# One sum-of-squares proof for a whole range of a parameter: the π and unpaired electrons of the methyleneamidogen radical

The methyleneamidogen radical (CH₂N, SMILES C=[N]). It lies in the yz plane. Bond lengths in Å: C–N 1.21. We keep 3 electrons in 3 localized ROHF/6-31G* orbitals of the doublet, and freeze the other 12. Filled in the mean field: 1 = πx(C–N). Half filled: 2 = py(N). Empty: 3 = πx*(C–N).

H = Σ h_pq E_pq + ½ Σ (pq|rs) (E_pq E_rs − δ_qr E_ps), where E_pq = a†_p↑ a_q↑ + a†_p↓ a_q↓. It is defined by these rounded integrals, in units of 10 millihartree, with h_pq = h_qp and (pq|rs) = (qp|rs) = (rs|pq). Any others are zero.
h11 = −146, h22 = −141, h33 = −110, h13 = 16
(11|11) = 52, (11|22) = 48, (11|33) = 52, (22|22) = 62, (22|33) = 48, (33|33) = 55
(12|12) = 2, (13|13) = 15, (23|23) = 2
(11|13) = −4, (22|13) = −12, (33|13) = −2
(12|23) = −2

Bounds in tables are rounded outwards, and gaps and percentages come from the printed numbers. Means, estimates and other approximate numbers below are rounded one at a time, so a list of them can miss its exact total in the last digit, and one that shows as zero may just be small.

Write E12 for E_pq with p = 1 and q = 2, n1 = E11, T12 = E12 + E21 and d1 = n1 (n1 − 1)/2. Consider H + λW for 0 ≤ λ ≤ 1, with
W = −7.5(E31² + E13²)
At λ = 1 this switches off the term that moves a pair between orbitals 1 and 3. Let E(λ) be the lowest energy of 3 electrons in a doublet with the symmetry of the configurations below, which H and W don't connect to any others. Bounds on a grid of values give only the chords between them. The aim is a curved lower bound for every λ at once, by interpolating between sums of squares for the two ends.

## The matrices

Use these orthogonal configurations, where |2↑0⟩ means a†_1↑ a†_1↓ a†_2↑ acting on the vacuum, and so on:
φ1 = |2↑0⟩
φ2 = |↑↓↑⟩ − |↓↑↑⟩
φ3 = 2|↑↑↓⟩ − |↑↓↑⟩ − |↓↑↑⟩
φ4 = |0↑2⟩
Their squared norms form the diagonal matrix G = (1, 2, 6, 1). Measure all energies from −287. The lower triangle of ⟨φi|H + 287|φj⟩, which we now call H, is
φ1: 0
φ2: −4, 63
φ3: 0, 39, 267
φ4: 15, 0, −12, 75
The nonzero elements of ⟨φi|W|φj⟩, with i ≥ j, are
W41 = −15

## Upper bounds

Any fixed vector x of coefficients has an energy that is linear in λ, and so gives an upper bound for every λ. Diagonalize numerically at the start, the middle and the end, and scale and round each ground state:
x = (100, 7, −2, −19) gives E(λ) ≤ (−33374 + 57000 λ)/10483 ≈ −3.18 + 5.44 λ
x = (100, 7, −1, −10) gives E(λ) ≤ (−25532 + 30000 λ)/10204 ≈ −2.50 + 2.94 λ
x = (100, 7, −1, 0) gives E(λ) ≤ (−2792)/10104 ≈ −0.28

## The two ends, and the chord

A symmetric matrix is a sum of squares if Gaussian elimination meets only positive pivots, since each step completes one square. Take energies just under the computed ones at the ends, and lower them by small margins that are chosen later:
M = H + 3.21 G has pivots of about 3.2, 64, 263 and 0.63.
N = H + W + 0.3 G has pivots of about 0.30, 10, 121 and 74.
So (1 − λ) M + λ N is a sum of squares too, and E(λ) ≥ −3.21 + 2.91 λ. This says that E is concave. At λ = ½ the chord is about 0.73 below the upper bound, with both rounded outwards as in the table at the end, so there may be room to add κ λ(1 − λ), with κ up to about 2.92.

## Adding a curvature

Multiplying the linear terms by (1 − λ) + λ = 1 gives
(1 − λ) M + λ N − κ λ(1 − λ) G = (1 − λ)² M + λ² N + λ(1 − λ)(M + N − κG).
So it is enough that M + N − κG be positive. But M + N is twice the matrix at λ = ½, measured from the chord, so this allows only about half the room. Here and below, we find the largest κ that works by diagonalizing numerically, and round it down. With κ = 1.43 its pivots are about 2.1, 99, 485 and 0.53.

## Interpolating inside the squares

The other half is lost because (1 − λ)² M + λ² N doesn't vanish on the ground state at λ. Let A and B be the square roots (G^(−½) M G^(−½))^½ G^½ and (G^(−½) N G^(−½))^½ G^½, so that AᵀA = M and BᵀB = N. A nearly annihilates the first ground state and B the last, so if those states are similar, A and B map a state in between to nearly opposite vectors, and C = (1 − λ) A + λ B nearly annihilates it. For any A and B, the matrix above equals
CᵀC + (1 − λ)² (M − AᵀA) + λ² (N − BᵀB) + λ(1 − λ)(M + N − AᵀB − BᵀA − κG).
To leave room for rounding them to one decimal, use M − 0.02 G and N − 0.02 G under the square roots, and multiply A by 0.9 and B by 0.97. Those multiples of G are the margins. To find them and the two factors, we back off in small steps until M − AᵀA and N − BᵀB are positive. We keep the first choice that works, which need not give the best bound. The rows of A are then
(0.4, −0.6, 0.3, 1.5)
(−0.4, 7.4, 2, 0.1)
(0.1, 1.1, 15.1, −0.3)
(1.5, 0.1, −0.7, 7.8)
and those of B are
(0.1, −0.7, 0.2, 0)
(−0.5, 7.6, 2.2, 0)
(0.1, 1.3, 15.7, −0.3)
(0, 0, −0.8, 8.4)

M − AᵀA has pivots of about 0.63, 11, 48 and 0.18, and N − BᵀB of about 0.030, 1.4, 5.2 and 4.1. The lower triangle of M + N − AᵀB − BᵀA is
φ1: 3.01
φ2: −1.16, 16.84
φ3: −0.11, 10.03, 70.88
φ4: 2.36, 0.17, −3.16, 22.29
Subtracting κG with κ = 2.57 leaves pivots of about 0.44, 8.6, 44 and 0.19. That is 88% of the room.

## Result

All the pivots' signs were checked in exact arithmetic, so for every λ from 0 to 1 it is proved that, measured from −287,
E(λ) ≥ −3.21 + 2.91 λ + 2.57 λ(1 − λ).
The table compares this with the best of the three upper bounds, and with diagonalizing in floating point, which isn't part of the proof.

| λ | chord | lower bound | upper bound | computed E |
| --- | --- | --- | --- | --- |
| 0 | −3.21 | −3.21 | −3.18 | −3.19 |
| 0.25 | −2.49 | −2.01 | −1.82 | −1.95 |
| 0.5 | −1.76 | −1.12 | −1.03 | −1.04 |
| 0.75 | −1.03 | −0.55 | −0.29 | −0.47 |
| 1 | −0.30 | −0.30 | −0.27 | −0.28 |

# The same method for the π and unpaired electrons of the methyleneamidogen radical with its C–H3 and C–H4 bonds stretched to 1.95 Å

The methyleneamidogen radical (CH₂N, SMILES C=[N]), with its C–H3 and C–H4 bonds stretched from 1.10 to 1.95 Å. It lies in the yz plane. Bond lengths in Å: C–N 1.21. We keep 3 electrons in 3 localized ROHF/6-31G* orbitals of the doublet, and freeze the other 12. Filled in the mean field: 1 = πx(C–N). Half filled: 2 = py(N) + s(H3) − s(H4). Empty: 3 = πx*(C–N). Only the repulsion integrals that round to at least 20 millihartree in size are kept, and the mean field of the others is included in h.

H = Σ h_pq E_pq + ½ Σ (pq|rs) (E_pq E_rs − δ_qr E_ps), where E_pq = a†_p↑ a_q↑ + a†_p↓ a_q↓. It is defined by these rounded integrals, in units of 10 millihartree, with h_pq = h_qp and (pq|rs) = (qp|rs) = (rs|pq). Any others are zero.
h11 = −129, h22 = −97, h33 = −93, h13 = 6
(11|11) = 52, (11|22) = 30, (11|33) = 52, (22|22) = 33, (22|33) = 31, (33|33) = 54
(13|13) = 15
(11|13) = −5, (22|13) = −2

Consider H + λW for 0 ≤ λ ≤ 1, with
W = −7.5(E31² + E13²)
At λ = 1 this switches off the term that moves a pair between orbitals 1 and 3. Let E(λ) be the lowest energy of 3 electrons in a doublet with the symmetry of the configurations below, which H and W don't connect to any others.

## The matrices

Use these orthogonal configurations, where |2↑0⟩ means a†_1↑ a†_1↓ a†_2↑ acting on the vacuum, and so on:
φ1 = |2↑0⟩
φ2 = |↑↓↑⟩ − |↓↑↑⟩
φ3 = 2|↑↑↓⟩ − |↑↓↑⟩ − |↓↑↑⟩
φ4 = |0↑2⟩
Their squared norms form the diagonal matrix G = (1, 2, 6, 1). Measure all energies from −243. The lower triangle of ⟨φi|H + 243|φj⟩, which we now call H, is
φ1: 0
φ2: 1, 59
φ3: 3, 45, 267
φ4: 15, −4, −12, 76
The nonzero elements of ⟨φi|W|φj⟩, with i ≥ j, are
W41 = −15

## Upper bounds

Diagonalize numerically at the start, the middle and the end, and scale and round each ground state:
x = (100, −2, −2, −19) gives E(λ) ≤ (−30716 + 57000 λ)/10393 ≈ −2.96 + 5.48 λ
x = (100, −1, −1, −10) gives E(λ) ≤ (−23104 + 30000 λ)/10108 ≈ −2.29 + 2.97 λ
x = (100, −1, −1, 0) gives E(λ) ≤ (−384)/10008 ≈ −0.04

## The two ends, and the chord

Take energies just under the computed ones at the ends, and lower them by small margins that are chosen later:
M = H + 2.99 G has pivots of about 3.0, 65, 252 and 0.75.
N = H + W + 0.06 G has pivots of about 0.060, 42, 117 and 74.
So (1 − λ) M + λ N is a sum of squares too, and E(λ) ≥ −2.99 + 2.93 λ. At λ = ½ the chord is about 0.73 below the upper bound, with both rounded outwards as in the table at the end, so there may be room to add κ λ(1 − λ), with κ up to about 2.92.

## Adding a curvature

Multiplying the linear terms by (1 − λ) + λ = 1 gives
(1 − λ) M + λ N − κ λ(1 − λ) G = (1 − λ)² M + λ² N + λ(1 − λ)(M + N − κG).
So it is enough that M + N − κG be positive. With κ = 1.43 its pivots are about 1.6, 119, 464 and 0.76.

## Interpolating inside the squares

Let A and B be the square roots (G^(−½) M G^(−½))^½ G^½ and (G^(−½) N G^(−½))^½ G^½, so that AᵀA = M and BᵀB = N.
To leave room for rounding them to one decimal, use M − 0.02 G and N − 0.02 G under the square roots, and multiply A by 0.97 and B by 0.94. The rows of A are then
(0.4, 0.2, 0.5, 1.6)
(0.1, 7.7, 2.5, −0.2)
(0.2, 1.4, 16.2, −0.3)
(1.6, −0.3, −0.8, 8.5)
and those of B are
(0, 0.1, 0.4, 0)
(0.1, 7.1, 2.5, −0.2)
(0.2, 1.4, 15.1, −0.3)
(0, −0.2, −0.7, 8.2)

M − AᵀA has pivots of about 0.22, 3.0, 13 and 0.024, and N − BᵀB of about 0.010, 6.7, 19 and 7.9. The lower triangle of M + N − AᵀB − BᵀA is
φ1: 2.95
φ2: 0.24, 10.68
φ3: 0.2, 8.68, 49.04
φ4: 2.04, −0.2, −1.74, 15.39
Subtracting κG with κ = 2.61 leaves pivots of about 0.34, 5.3, 19 and 0.027. That is 89% of the room.

## Result

All the pivots' signs were checked in exact arithmetic, so for every λ from 0 to 1 it is proved that, measured from −243,
E(λ) ≥ −2.99 + 2.93 λ + 2.61 λ(1 − λ).
The table compares this with the best of the three upper bounds, and with diagonalizing in floating point, which isn't part of the proof.

| λ | chord | lower bound | upper bound | computed E |
| --- | --- | --- | --- | --- |
| 0 | −2.99 | −2.99 | −2.95 | −2.96 |
| 0.25 | −2.26 | −1.77 | −1.58 | −1.72 |
| 0.5 | −1.53 | −0.88 | −0.80 | −0.81 |
| 0.75 | −0.80 | −0.31 | −0.05 | −0.24 |
| 1 | −0.06 | −0.06 | −0.03 | −0.04 |

# The same method for the π and unpaired electrons of the methyleneamidogen radical with its C–H3 and C–H4 bonds stretched to 2.30 Å

The methyleneamidogen radical (CH₂N, SMILES C=[N]), with its C–H3 and C–H4 bonds stretched from 1.10 to 2.30 Å. Bond lengths in Å: C–N 1.21. We keep 3 electrons in 3 localized ROHF/6-31G* orbitals of the doublet, and freeze the other 12. Filled in the mean field: 1 = π(C–N). Half filled: 2 = s(H3) − s(H4). Empty: 3 = π*(C–N). Only the repulsion integrals that round to at least 20 millihartree in size are kept, and the mean field of the others is included in h.

H = Σ h_pq E_pq + ½ Σ (pq|rs) (E_pq E_rs − δ_qr E_ps), where E_pq = a†_p↑ a_q↑ + a†_p↓ a_q↓. It is defined by these rounded integrals, in units of 10 millihartree, with h_pq = h_qp and (pq|rs) = (qp|rs) = (rs|pq). Any others are zero.
h11 = −117, h22 = −82, h33 = −81, h13 = 5
(11|11) = 52, (11|22) = 22, (11|33) = 52, (22|22) = 35, (22|33) = 22, (33|33) = 54
(13|13) = 15
(11|13) = −5

Consider H + λW for 0 ≤ λ ≤ 1, with
W = −7.5(E31² + E13²)
At λ = 1 this switches off the term that moves a pair between orbitals 1 and 3. Let E(λ) be the lowest energy of 3 electrons in a doublet with the symmetry of the configurations below, which H and W don't connect to any others.

## The matrices

Use these orthogonal configurations, where |2↑0⟩ means a†_1↑ a†_1↓ a†_2↑ acting on the vacuum, and so on:
φ1 = |2↑0⟩
φ2 = |↑↓↑⟩ − |↓↑↑⟩
φ3 = 2|↑↑↓⟩ − |↑↓↑⟩ − |↓↑↑⟩
φ4 = |0↑2⟩
Their squared norms form the diagonal matrix G = (1, 2, 6, 1). Measure all energies from −220. The lower triangle of ⟨φi|H + 220|φj⟩, which we now call H, is
φ1: 0
φ2: 0, 57
φ3: 0, 45, 261
φ4: 15, −5, −15, 74
The nonzero elements of ⟨φi|W|φj⟩, with i ≥ j, are
W41 = −15

## Upper bounds

Diagonalize numerically at the start, the middle and the end, and scale and round each ground state:
x = (100, −1, −1, −20) gives E(λ) ≤ (−30792 + 60000 λ)/10408 ≈ −2.96 + 5.76 λ
x = (10, 0, 0, −1) gives E(λ) ≤ (−226 + 300 λ)/101 ≈ −2.24 + 2.97 λ
x = (1, 0, 0, 0) gives E(λ) ≤ 0

## The two ends, and the chord

Take energies just under the computed ones at the ends, and lower them by small margins that are chosen later:
M = H + 2.98 G has pivots of about 3.0, 63, 247 and 0.55.
N = H + W + 0.03 G has pivots of about 0.030, 57, 226 and 73.
So (1 − λ) M + λ N is a sum of squares too, and E(λ) ≥ −2.98 + 2.95 λ. At λ = ½ the chord is about 0.76 below the upper bound, with both rounded outwards as in the table at the end, so there may be room to add κ λ(1 − λ), with κ up to about 3.04.

## Adding a curvature

Multiplying the linear terms by (1 − λ) + λ = 1 gives
(1 − λ) M + λ N − κ λ(1 − λ) G = (1 − λ)² M + λ² N + λ(1 − λ)(M + N − κG).
So it is enough that M + N − κG be positive. With κ = 1.48 its pivots are about 1.5, 117, 462 and 0.54.

## Interpolating inside the squares

Let A and B be the square roots (G^(−½) M G^(−½))^½ G^½ and (G^(−½) N G^(−½))^½ G^½, so that AᵀA = M and BᵀB = N.
To leave room for rounding them to one decimal, use M − 0.02 G and N − 0.02 G under the square roots, and multiply A by 0.9 and B by 0.97. The rows of A are then
(0.3, 0.1, 0.2, 1.5)
(0, 7, 2.3, −0.2)
(0.1, 1.3, 14.8, −0.4)
(1.5, −0.3, −0.9, 7.7)
and those of B are
(0.1, 0, 0, 0)
(0, 7.2, 2.6, −0.2)
(0, 1.5, 15.4, −0.4)
(0, −0.3, −0.9, 8.3)

M − AᵀA has pivots of about 0.63, 12, 46 and 0.11, and N − BᵀB of about 0.020, 2.9, 14 and 4.9. The lower triangle of M + N − AᵀB − BᵀA is
φ1: 2.95
φ2: 0.29, 15.14
φ3: −0.21, 12.48, 70.64
φ4: 2.44, −1.24, −2.54, 22.79
Subtracting κG with κ = 2.62 leaves pivots of about 0.33, 9.6, 38 and 0.63. That is 86% of the room.

## Result

All the pivots' signs were checked in exact arithmetic, so for every λ from 0 to 1 it is proved that, measured from −220,
E(λ) ≥ −2.98 + 2.95 λ + 2.62 λ(1 − λ).
The table compares this with the best of the three upper bounds, and with diagonalizing in floating point, which isn't part of the proof.

| λ | chord | lower bound | upper bound | computed E |
| --- | --- | --- | --- | --- |
| 0 | −2.98 | −2.98 | −2.95 | −2.96 |
| 0.25 | −2.25 | −1.76 | −1.51 | −1.69 |
| 0.5 | −1.51 | −0.85 | −0.75 | −0.76 |
| 0.75 | −0.77 | −0.28 | 0.00 | −0.19 |
| 1 | −0.03 | −0.03 | 0.00 | 0.00 |